A lower bound worked in full for HMgPH, (3e, 4o)

The model geometry is planar Cs, with these bond lengths in Å: Mg–P 2.48; Mg–H1 1.70; P–H2 1.41. Angles: P–Mg–H1 180°, H2–P–Mg 92°. H is the Coulomb Hamiltonian of 3 electrons in the 4 natural orbitals of a ²A″ CASSCF/cc-pVDZ solution, with 13 inner orbitals (11 a′, 2 a″) kept full.

Orbitals (Cs labels; main atomic weights; outer means beyond the valence shells):
1 (a′): on P; P 3p 66%, P 3s 25%
2 (a″): P 3pπ
3 (a′): partly outer
4 (a″): outer P d

With E_pq = Σ_σ a†_pσ a_qσ, and leaving out the constant energy of the nuclei and inner orbitals, H = Σ h_pq E_pq + ½ Σ (pq|rs)(E_pq E_rs − δ_qr E_ps). The integrals below, rounded to whole millihartrees (mEh), define this finite model, whose lower bounds say nothing about the continuum. Those not related to them by permutation symmetry are zero.
h₁₁ = −1148, h₂₂ = −1018, h₃₃ = −611, h₄₄ = −531, h₁₃ = −132, h₂₄ = −111
(11|11) = 432, (22|22) = 392, (33|33) = 402, (44|44) = 400, (11|22) = 356, (11|33) = 401, (11|44) = 391, (22|33) = 347, (22|44) = 374, (33|44) = 371
(12|12) = 36, (13|13) = 97, (14|14) = 68, (23|23) = 24, (24|24) = 67, (34|34) = 19
(11|13) = 98, (11|24) = 75, (12|14) = 40, (12|23) = −13, (12|34) = 14, (13|22) = 27, (13|24) = 52, (13|33) = 75, (13|44) = 56, (14|23) = −9, (14|34) = 17, (22|24) = 34, (23|34) = 1, (24|33) = 44, (24|44) = 51

Enclose its lowest doublet energy E by a trial state and a certificate short enough to check.

Energy bounds are rounded outwards (lower ones down, upper ones up), and floors on eigenvalues and the certificate's constant are rounded down. Gaps come from the printed energies.

The determinant Φ with occupations |2100⟩ has E₀ = 2h₁₁ + h₂₂ + (11|11) + 2(11|22) − (12|12) = −2206. These orthogonal functions have its spin:
E₃₁²Φ/2, with coupling to Φ (13|13) = 97, lies −2h₁₁ + 2h₃₃ − (11|11) + (33|33) − 2(11|22) + 2(22|33) + (12|12) − (23|23) = 1038 above it
E₃₁E₄₂Φ, with squared norm 2 and coupling to Φ 2(13|24) − (14|23) = 113
E₄₁²Φ/2, with coupling to Φ (14|14) = 68
E₂₁E₄₁Φ, with coupling to Φ (12|14) = 40
On Φ and these, H − E₀ has the lower triangle [0; 97, 1038; 113, 90, 2265; 68, 19, −5, 1207; 40, 1, 26, −26, 712]. The coefficients 1, −0.09, −0.05, −0.06, −0.05 give E ≤ −2206 − 19.7563/1.0192 ≤ −2225.38. Full CI, which is numerically exact, gives E ≤ −2225.910, so the correlation energy E₀ − E is 19.910 mEh.

On 3 electrons, H is a sum over pairs of K = (h + h′)/2 + v, where h and h′ act on the pair's two electrons and v is their repulsion. A doublet has on average 1.5 singlet and 1.5 triplet pairs. Each costs at least K's lowest eigenvalue for its spin (the D condition). The normalized pair 11 has 2×(−1148)/2 + 432 = −716.0, and 12 has (−1148 − 1018)/2 + 356 ± 36. Here are K's blocks, as rounded lower triangles, each with a floor on its eigenvalues that was proved by exact elimination.
Singlet 11, 13, 22, 24, 33, 44: [−716.0; 45.3, −381.5; 36.0, −18.4, −626.0; 56.6, 5.0, −30.4, −333.5; 97.0, 12.7, 24.0, 1.4, −209.0; 68.0, 24.0, 67.0, −6.4, 19.0, −131.0] ≥ −759.6
Singlet 12, 14, 23, 34: [−691.0; 59.5, −380.5; −52.0, 66.0, −443.5; 43.0, 7.0, −10.5, −181.0] ≥ −719.7
Triplet 12, 14, 23, 34: [−763.0; −20.5, −516.5; 26.0, −38.0, −491.5; 61.0, −27.0, 12.5, −219.0] ≥ −772.7
Triplet 13, 24: [−575.5; 23.0, −467.5] ≥ −580.2
So E ≥ −1.5×759.6 − 1.5×772.7 ≥ −2298.5, a gap of 365% of the correlation energy.

Holes give the Q condition. The full shell has the Fock elements F₁₁ = −1148 + 432 + 2×356 − 36 + 2×401 − 97 + 2×391 − 68 = 1379, F₂₂ = −1018 + 392 + 2×356 − 36 + 2×347 − 24 + 2×374 − 67 = 1401, F₃₃ = −611 + 402 + 2×401 − 97 + 2×347 − 24 + 2×371 − 19 = 1889, F₄₄ = −531 + 400 + 2×391 − 68 + 2×374 − 67 + 2×371 − 19 = 1987, F₁₃ = 203 and F₂₄ = 171, and the energy tr(h + F) = 3348. Its 5 holes have −F for h and the same repulsion, and form 4 singlet and 6 triplet pairs.
Singlet 11, 13, 22, 24, 33, 44: [−257.5; 66.8, −319.0; 36.0, −18.4, −308.5; 56.6, 5.0, −12.4, −406.0; 97.0, 34.3, 24.0, 1.4, −542.5; 68.0, 24.0, 67.0, 11.7, 19.0, −593.5] ≥ −619.4
Singlet 12, 14, 23, 34: [−303.0; 72.3, −382.5; −36.8, 66.0, −451.5; 43.0, 22.3, 2.3, −579.0] ≥ −586.4
Triplet 12, 14, 23, 34: [−375.0; −7.8, −518.5; 10.8, −38.0, −499.5; 61.0, −11.8, −0.3, −617.0] ≥ −632.7
Triplet 13, 24: [−513.0; 23.0, −540.0] ≥ −553.2
So E ≥ 3348 − 4×619.4 − 6×632.7 = −2925.8, a gap of 3515%.

Subtracting squares first does better. Let γ_pq = ⟨E_pq⟩ and Γ_pq,rs = Σ_στ ⟨a†_pσ a†_qτ a_sτ a_rσ⟩ = Γ_qp,sr = Γ_rs,pq in a real state, so that ⟨H⟩ = Σ h_pq γ_pq + ½ Σ (pr|qs) Γ_pq,rs. ‖B‖² is ⟨B†B⟩ summed over any spin components, P†_pq = a†_p↑a†_q↓ + a†_q↑a†_p↓ (one term if p = q), and σ_pq = a†_p σ a_q with Pauli's matrices.
s₁ = ‖σ₁₃ − 0.35σ₁₁ − 0.08σ₃₁ + 0.04σ₂₂‖² = 0.3867γ₁₁ + 0.0048γ₂₂ + 3γ₃₃ − 2.1γ₁₃ − 0.3675Γ₁₁,₁₁ + 0.028Γ₁₂,₁₂ + 0.056Γ₁₂,₂₁ − 2.0128Γ₁₃,₁₃ − 1.0064Γ₁₃,₃₁ − 0.0048Γ₂₂,₂₂ + 1.932Γ₁₁,₁₃ + 0.48Γ₁₁,₃₃ − 0.1472Γ₁₂,₂₃ − 0.0736Γ₁₂,₃₂
s₂ = ‖E₁₃ + 0.47E₂₄ + 0.13E₄₂ + 0.12E₃₁‖² = 0.0144γ₁₁ + 0.0169γ₂₂ + γ₃₃ + 0.2209γ₄₄ + 1.0144Γ₁₃,₃₁ + 0.2378Γ₂₄,₄₂ + 0.24Γ₁₁,₃₃ + 0.3728Γ₁₂,₃₄ + 0.9712Γ₁₄,₃₂ + 0.1222Γ₂₂,₄₄
s₃ = ‖σ₁₄ − 0.08σ₂₁ − 0.06σ₃₂ − 0.06σ₄₁‖² = 0.03γ₁₁ + 0.0108γ₂₂ + 3γ₄₄ − 0.0128Γ₁₂,₁₂ − 0.0064Γ₁₂,₂₁ − 2.0072Γ₁₄,₁₄ − 1.0036Γ₁₄,₄₁ − 0.0072Γ₂₃,₂₃ − 0.0036Γ₂₃,₃₂ + 0.48Γ₁₁,₂₄ + 0.36Γ₁₁,₄₄ − 0.0192Γ₁₂,₁₄ + 0.24Γ₁₂,₃₄ − 0.0096Γ₁₂,₄₁ + 0.12Γ₁₂,₄₃ − 0.0288Γ₁₃,₂₂ − 0.0144Γ₁₃,₂₄ − 0.0072Γ₁₃,₄₂
s₄ = ‖P†₁₁ + 0.5P†₂₂ + 0.09P†₃₃ + 0.06P†₄₄‖² = 1.2617 − γ₁₁ − 0.25γ₂₂ − 0.0081γ₃₃ − 0.0036γ₄₄ + 0.5Γ₁₁,₁₁ + 0.125Γ₂₂,₂₂ + 0.00405Γ₃₃,₃₃ + 0.0018Γ₄₄,₄₄ + 0.5Γ₁₁,₂₂ + 0.09Γ₁₁,₃₃ + 0.06Γ₁₁,₄₄ + 0.045Γ₂₂,₃₃ + 0.03Γ₂₂,₄₄ + 0.0054Γ₃₃,₄₄
s₅ = ‖E₁₄ + 0.64E₁₂ + 0.09E₄₁ − 0.09E₃₂‖² = 0.0081γ₁₁ + 0.4177γ₂₂ + γ₄₄ + 1.28γ₂₄ + 0.4096Γ₁₂,₂₁ + 1.0081Γ₁₄,₄₁ + 0.0081Γ₂₃,₃₂ + 0.1152Γ₁₁,₂₄ + 0.18Γ₁₁,₄₄ − 0.1152Γ₁₂,₂₃ + 1.28Γ₁₂,₄₁ − 0.18Γ₁₂,₄₃ − 0.0162Γ₁₃,₄₂
s₆ = ‖E₁₄ + 0.09E₂₁ − 0.07E₃₂ + 0.06E₄₁‖² = 0.0117γ₁₁ + 0.0049γ₂₂ + γ₄₄ + 0.0081Γ₁₂,₂₁ + 1.0036Γ₁₄,₄₁ + 0.0049Γ₂₃,₃₂ + 0.18Γ₁₁,₂₄ + 0.12Γ₁₁,₄₄ + 0.0108Γ₁₂,₄₁ − 0.14Γ₁₂,₄₃ − 0.0126Γ₁₃,₂₂ − 0.0084Γ₁₃,₄₂
s₇ = ‖E₁₄ − 0.44E₂₃ + 0.11E₂₁ + 0.08E₄₁‖² = 0.0185γ₁₁ + 0.1936γ₃₃ + γ₄₄ − 0.0968γ₁₃ + 0.0121Γ₁₂,₂₁ + 1.0064Γ₁₄,₄₁ + 0.1936Γ₂₃,₃₂ + 0.22Γ₁₁,₂₄ + 0.16Γ₁₁,₄₄ − 0.0968Γ₁₂,₂₃ + 0.0176Γ₁₂,₄₁ − 0.0704Γ₁₂,₄₃ − 0.88Γ₁₃,₄₂

In ⟨H⟩ − 60.8s₁ − 214.7s₂ − 74.8s₃ − 71s₄ − 54s₅ − 87s₆ − 80.5s₇, these coefficients change:
constant: −1.2617×71 ≥ −89.59
γ₁₁: −1148 − 0.3867×60.8 − 0.0144×214.7 − 0.03×74.8 + 71 − 0.0081×54 − 0.0117×87 − 0.0185×80.5 ≈ −1108.79
γ₂₂: −1018 − 0.0048×60.8 − 0.0169×214.7 − 0.0108×74.8 + 0.25×71 − 0.4177×54 − 0.0049×87 ≈ −1027.96
γ₃₃: −611 − 3×60.8 − 214.7 + 0.0081×71 − 0.1936×80.5 ≈ −1023.11
γ₄₄: −531 − 0.2209×214.7 − 3×74.8 + 0.0036×71 − 54 − 87 − 80.5 ≈ −1024.07
γ₁₃: −264 + 2.1×60.8 + 0.0968×80.5 ≈ −128.53
γ₂₄: −222 − 1.28×54 = −291.12
Γ₁₁,₁₁: 216 + 0.3675×60.8 − 0.5×71 ≈ 202.84
Γ₁₂,₁₂: 356 − 0.028×60.8 + 0.0128×74.8 ≈ 355.26
Γ₁₂,₂₁: 36 − 0.056×60.8 + 0.0064×74.8 − 0.4096×54 − 0.0081×87 − 0.0121×80.5 ≈ 9.28
Γ₁₃,₁₃: 401 + 2.0128×60.8 ≈ 523.38
Γ₁₃,₃₁: 97 + 1.0064×60.8 − 1.0144×214.7 ≈ −59.6
Γ₁₄,₁₄: 391 + 2.0072×74.8 ≈ 541.14
Γ₁₄,₄₁: 68 + 1.0036×74.8 − 1.0081×54 − 1.0036×87 − 1.0064×80.5 ≈ −79.7
Γ₂₂,₂₂: 196 + 0.0048×60.8 − 0.125×71 ≈ 187.42
Γ₂₃,₂₃: 347 + 0.0072×74.8 ≈ 347.54
Γ₂₃,₃₂: 24 + 0.0036×74.8 − 0.0081×54 − 0.0049×87 − 0.1936×80.5 ≈ 7.82
Γ₂₄,₄₂: 67 − 0.2378×214.7 ≈ 15.94
Γ₃₃,₃₃: 201 − 0.00405×71 ≈ 200.71
Γ₄₄,₄₄: 200 − 0.0018×71 ≈ 199.87
Γ₁₁,₁₃: 196 − 1.932×60.8 ≈ 78.53
Γ₁₁,₂₂: 36 − 0.5×71 = 0.5
Γ₁₁,₂₄: 80 − 0.48×74.8 − 0.1152×54 − 0.18×87 − 0.22×80.5 ≈ 4.51
Γ₁₁,₃₃: 97 − 0.48×60.8 − 0.24×214.7 − 0.09×71 ≈ 9.9
Γ₁₁,₄₄: 68 − 0.36×74.8 − 0.06×71 − 0.18×54 − 0.12×87 − 0.16×80.5 ≈ 3.77
Γ₁₂,₁₄: 150 + 0.0192×74.8 ≈ 151.44
Γ₁₂,₂₃: −26 + 0.1472×60.8 + 0.1152×54 + 0.0968×80.5 ≈ −3.04
Γ₁₂,₃₂: 54 + 0.0736×60.8 ≈ 58.47
Γ₁₂,₃₄: 104 − 0.3728×214.7 − 0.24×74.8 ≈ 6.01
Γ₁₂,₄₁: 80 + 0.0096×74.8 − 1.28×54 − 0.0108×87 − 0.0176×80.5 ≈ 9.24
Γ₁₂,₄₃: −18 − 0.12×74.8 + 0.18×54 + 0.14×87 + 0.0704×80.5 ≈ 0.59
Γ₁₃,₂₂: −26 + 0.0288×74.8 + 0.0126×87 ≈ −22.75
Γ₁₃,₂₄: 28 + 0.0144×74.8 ≈ 29.08
Γ₁₃,₄₂: −18 + 0.0072×74.8 + 0.0162×54 + 0.0084×87 + 0.88×80.5 ≈ 54.98
Γ₁₄,₃₂: 104 − 0.9712×214.7 ≈ −104.52
Γ₂₂,₃₃: 24 − 0.045×71 ≈ 20.81
Γ₂₂,₄₄: 67 − 0.1222×214.7 − 0.03×71 ≈ 38.63
Γ₃₃,₄₄: 19 − 0.0054×71 ≈ 18.62
Sharing each, unrounded, among its equal moments gives new integrals, and a new K.
Singlet 11, 13, 22, 24, 33, 44: [−703.10; 10.09, −602.17; 0.50, −16.09, −653.13; 3.19, 42.03, −54.84, −636.07; 9.90, 60.62, 20.81, 1.41, −621.68; 3.77, 24.04, 38.63, −30.80, 18.62, −624.33] ≥ −704.57
Singlet 12, 14, 23, 34: [−703.84; 7.56, −604.99; −4.41, −38.26, −670.18; 3.30, 40.87, −27.78, −633.59] ≥ −704.55
Triplet 12, 14, 23, 34: [−722.40; −1.68, −445.60; 1.38, 66.26, −685.82; 2.71, 6.87, 29.78, −671.59] ≥ −722.58
Triplet 13, 24: [−482.97; −12.95, −667.96] ≥ −668.87
So E ≥ −89.59 − 1.5×704.57 − 1.5×722.58 ≥ −2230.32, a gap of 22%, and with the short trial state −2230.32 ≤ E ≤ −2225.38.

What each square buys, with the weights optimized afresh each time:
square | E ≥ with those up to it | E ≥ with all but it
s₁ | −2271.0 | −2262.4
s₂ | −2263.1 | −2246.3
s₃ | −2257.1 | −2237.2
s₄ | −2248.6 | −2254.6
s₅ | −2235.9 | −2243.3
s₆ | −2231.3 | −2231.5
s₇ | −2230.3 | −2231.3

A semidefinite program over all squares of aa, a†a† and a†a (DQG) certifies −2227.372 (a gap of 7.3%, in 0.04 s). Adding T1 and T2′, the sums of two squares of cubic operators whose three-electron terms cancel, gives −2225.914 (a gap of 0.020%, in 0.1 s).